Is the CCSD density matrix that of any state? H₃SiNCH₂ with C–H2 at 1.9 Å, (8e, 8o)

The model geometry is Cs, with these bond lengths in Å: C–N 1.26; Si–N 1.76; C–H1 1.11; C–H2 1.10; Si–H3, Si–H4 1.49; Si–H5 1.50. Angles: C–N–Si 125°, H5–Si–N 113°, H3–Si–N 108°, H1–C–N 125°, H2–C–N 120°. Dihedrals: H3–Si–N–C −121°, C–N–Si–H5 0°, H1–C–N–Si 0°, H2–C–N–Si 180°. From there C–H2 is set to 1.9 Å, the pieces moving rigidly. H is the Coulomb Hamiltonian of 8 electrons in the 8 natural orbitals of a ¹A′ CASSCF/cc-pVDZ solution, with 12 inner orbitals (11 a′, 1 a″) kept full. This finite model is defined by its integrals in double precision, and its lower bounds say nothing about the continuum.

Orbitals (Cs labels; main atomic weights):
1 (a′): σ(Si–H3, Si–H4); H3/H4 1s 52%, Si 3p 23%
2 (a″): σ(Si–H3, Si–H4); H3/H4 1s 57%, Si 3p 40%
3 (a″): π(C–N); N 2p 55%, C 2p 42%
4 (a′): σ(C–H2); H2 1s 52%, C 2p 34%
5 (a′): σ*(C–H2); H2 1s 47%, C 2p 32%
6 (a″): π*(C–N); C 2p 57%, N 2p 42%
7 (a′): σ*(Si–H3, Si–H4); H3/H4 1s 44%, Si 3s 32%
8 (a″): σ*(Si–H3, Si–H4); Si 3p 51%, H3/H4 1s 38%

The determinant Φ with occupations |22220000⟩ lies at −384.0127 hartree. E is H's lowest singlet eigenvalue, in millihartree (mEh) from there, and −E will be called the correlation energy. Which positivity conditions do the CCSD moments break, and does that take the CCSD energy below E?

Energy bounds are rounded outwards (lower ones down, upper ones up), and the Hartree–Fock, MP2, CCSD and CCSD(T) energies towards E. The bounds' gaps, and the percentages that follow, come from the printed numbers.

⟨H⟩ is linear in the one- and two-electron density matrices (the moments), so its minimum under conditions that every state obeys is a lower bound, here certified in interval arithmetic. The minimizing moments are called the optimum. With annihilators a, occupations n = a†a and their total N, ⟨B†B⟩ ≥ 0 for any linear combination B of monomials aa (D), a†a† (Q) or a†a (G). For aaa (T1) or a†aa (T2), the three-electron terms cancel in ⟨B†B + BB†⟩ ≥ 0. The moments are spin-invariant, and obey the sum rules ⟨X(N − 8)⟩ = ⟨XS_z⟩ = 0 for X = 1 or a†a.

Full CI (900 ¹A′ functions) gives a state Ψ with the leading weights |22220000⟩ 0.862, |22202000⟩ 0.075, |22020200⟩ 0.036, |11220011⟩ 0.0070, |22111100⟩ 0.0044, |22002200⟩ 0.0032. Ψ proves E ≤ −111.323 and is numerically exact, so a lower bound's gap to that is its own slack. MP2, CCSD (iterated from the CISD amplitudes) and CCSD(T) are floating-point values for the same H, on the restricted Hartree–Fock solution that Φ relaxes to. Its HOMO–LUMO gap is 0.56 hartree. In mEh from Φ, it lies at −0.196, MP2 at −63.166, CCSD at −111.267 and CCSD(T) at −111.380.

The CCSD moments are symmetrized matrix elements between its left (Λ) and right states. They obey the sum rules and give its energy, but since the two states differ, squares need not be positive. Like the optima, they are uncertified. In this selection, n with no arrow counts both spins, and S is an orbital's spin.
rounded mean of | Ψ | CCSD | DQG+T1+T2 | DQG
n₁ | 1.983 | 1.983 | 1.983 | 1.981
n₂ | 1.979 | 1.979 | 1.979 | 1.978
n₃ | 1.915 | 1.915 | 1.915 | 1.910
n₄ | 1.836 | 1.835 | 1.836 | 1.832
n₅ | 0.164 | 0.165 | 0.165 | 0.168
n₆ | 0.085 | 0.085 | 0.085 | 0.091
n₇ | 0.022 | 0.022 | 0.022 | 0.022
n₈ | 0.016 | 0.016 | 0.016 | 0.018
a†₅↑a†₅↓a₄↓a₄↑ | −0.270 | −0.271 | −0.270 | −0.273
a†₆↑a†₆↓a₃↓a₃↑ | −0.194 | −0.194 | −0.194 | −0.200
a†₇↑a†₇↓a₂↓a₂↑ | −0.058 | −0.057 | −0.058 | −0.057
S₁·S₂ | −0.006 | −0.006 | −0.006 | −0.004
S₇·S₈ | −0.006 | −0.006 | −0.006 | −0.004

An eigenvalue is the least value of a condition's mean square over B with coefficients of norm 1. For the CCSD moments:
condition | eigenvalue | its operator B
D | −0.00033 | 0.70 a₆↓a₅↑ − 0.70 a₆↑a₅↓ + …
Q | −0.00033 | 0.70 a†₃↑a†₄↓ − 0.70 a†₃↓a†₄↑ + …
G | −0.00074 | 0.52 a†₃↑a₆↑ − 0.52 a†₃↓a₆↓ − 0.46 a†₄↑a₅↑ + 0.46 a†₄↓a₅↓ + 0.12 a†₅↑a₄↑ + …
T1 | −0.00002 | 0.76 a₆↑a₄↓a₃↑ − 0.45 a₆↓a₄↑a₃↑ − 0.31 a₆↑a₄↑a₃↓ + 0.14 a₅↑a₃↓a₃↑ + 0.12 a₈↑a₄↓a₃↑ + …
T2 | −0.0011 | 0.53 n₅↑a₄↑ + 0.53 n₅↓a₄↑ − 0.40 a†₄↓a₅↓a₅↑ − 0.39 n₄↓a₄↑ + 0.13 a†₆↓a₅↓a₃↑ + …

CCSD violates D, for example on orbitals 4 [σ(C–H2)] and 5 [σ*(C–H2)]. Take B₁ = a₄↓a₄↑ and B₂ = a₅↓a₅↑.
rounded mean of | Ψ | CCSD
B₁†B₁ = n₄↑n₄↓ | 0.91549 | 0.91477
B₂†B₂ = n₅↑n₅↓ | 0.07978 | 0.07994
B₁†B₂ = a†₄↑a†₄↓a₅↓a₅↑ | −0.27015 | −0.27063
In the last column the cross term's size exceeds the Cauchy–Schwarz limit √(0.91477×0.07994) = 0.27042. For B = 3B₁ + 10B₂, ⟨B†B⟩ = 9×0.91477 + 100×0.07994 − 60×0.27063 = −0.01087, against 0.00841 in Ψ.

CCSD violates Q, for example on orbitals 3 [π(C–N)], 4 [σ(C–H2)], 5 [σ*(C–H2)] and 6 [π*(C–N)]. Take B₁ = a†₅↑a†₆↓, B₂ = a†₅↓a†₆↑ and B₃ = a†₃↑a†₄↓.
rounded mean of | Ψ | CCSD
B₁†B₁ = (1−n₅↑)(1−n₆↓) = 1 − n₅↑ − n₆↓ + n₅↑n₆↓ | 0.88110 | 0.87743
B₂†B₂ = (1−n₅↓)(1−n₆↑) = 1 − n₅↓ − n₆↑ + n₅↓n₆↑ | 0.88110 | 0.87743
B₃†B₃ = (1−n₃↑)(1−n₄↓) = 1 − n₃↑ − n₄↓ + n₃↑n₄↓ | 0.00560 | 0.00255
B₁†B₂ = a₆↓a₅↑a†₅↓a†₆↑ = a†₅↓a†₆↑a₆↓a₅↑ | −0.00225 | −0.00252
B₁†B₃ = a₆↓a₅↑a†₃↑a†₄↓ = a†₃↑a†₄↓a₆↓a₅↑ | −0.03463 | −0.03691
B₂†B₃ = a₆↑a₅↓a†₃↑a†₄↓ = a†₃↑a†₄↓a₆↑a₅↓ | 0.03200 | 0.03191
For B = B₁ − B₂ + 23B₃, the last column gives ⟨B†B⟩ = 0.87743 + 0.87743 + 529×0.00255 + 2×0.00252 − 46×0.03691 − 46×0.03191 = −0.05687, against 1.66412 in Ψ.

CCSD violates G, for example on orbitals 3 [π(C–N)], 4 [σ(C–H2)], 5 [σ*(C–H2)] and 6 [π*(C–N)]. Take B₁ = a†₆↓a₄↓ and B₂ = a†₃↑a₅↑.
rounded mean of | Ψ | CCSD
B₁†B₁ = n₄↓(1−n₆↓) = n₄↓ − n₄↓n₆↓ | 0.88012 | 0.87640
B₂†B₂ = (1−n₃↑)n₅↑ = n₅↑ − n₃↑n₅↑ | 0.00459 | 0.00149
B₁†B₂ = a†₄↓a₆↓a†₃↑a₅↑ = a†₃↑a†₄↓a₆↓a₅↑ | −0.03463 | −0.03691
In the last column the cross term's size exceeds the Cauchy–Schwarz limit √(0.87640×0.00149) = 0.03614. For B = B₁ + 22B₂, ⟨B†B⟩ = 0.87640 + 484×0.00149 − 44×0.03691 = −0.02648, against 1.57796 in Ψ.

The lower bounds L are:
conditions | L | gap over −E | seconds
DQ | −781.783 | 602% | 0.2
DQG | −115.702 | 3.9% | 0.3
DQG+T1 | −112.160 | 0.75% | 0.7
DQG+T1+T2 | −111.425 | 0.092% | 6.5
Each comes with an identity ⟨H⟩ − L = a sum of squares, which holds for any moments that obey the sum rules. Split by condition, the certificates found give, in mEh:
certificate | moments | D | Q | G | T1 | T2 | rounding | ⟨H⟩ − L
DQ | Ψ | 311.317 | 359.142 | – | – | – | 0.001 | 670.460
DQ | CCSD | 311.514 | 359.002 | – | – | – | 0.000 | 670.516
DQG | Ψ | 0.786 | 0.295 | 3.297 | – | – | 0.001 | 4.379
DQG | CCSD | 0.626 | 0.315 | 3.494 | – | – | 0.000 | 4.435
DQG+T1 | Ψ | 0.142 | 0.015 | 0.284 | 0.395 | – | 0.001 | 0.837
DQG+T1 | CCSD | −0.009 | −0.038 | 0.492 | 0.449 | – | −0.001 | 0.893
DQG+T1+T2 | Ψ | 0.001 | 0.002 | 0.054 | 0.001 | 0.042 | 0.002 | 0.102
DQG+T1+T2 | CCSD | 0.000 | −0.011 | 0.116 | 0.002 | 0.051 | 0.000 | 0.158

CCSD is at least 0.056 mEh above E (about 0.050% of −E), although no state has its moments. CCSD(T) lies within the last pair of printed bounds, which do not say on which side of E it is. MP2 is at least 48.157 mEh above E (about 43% of −E).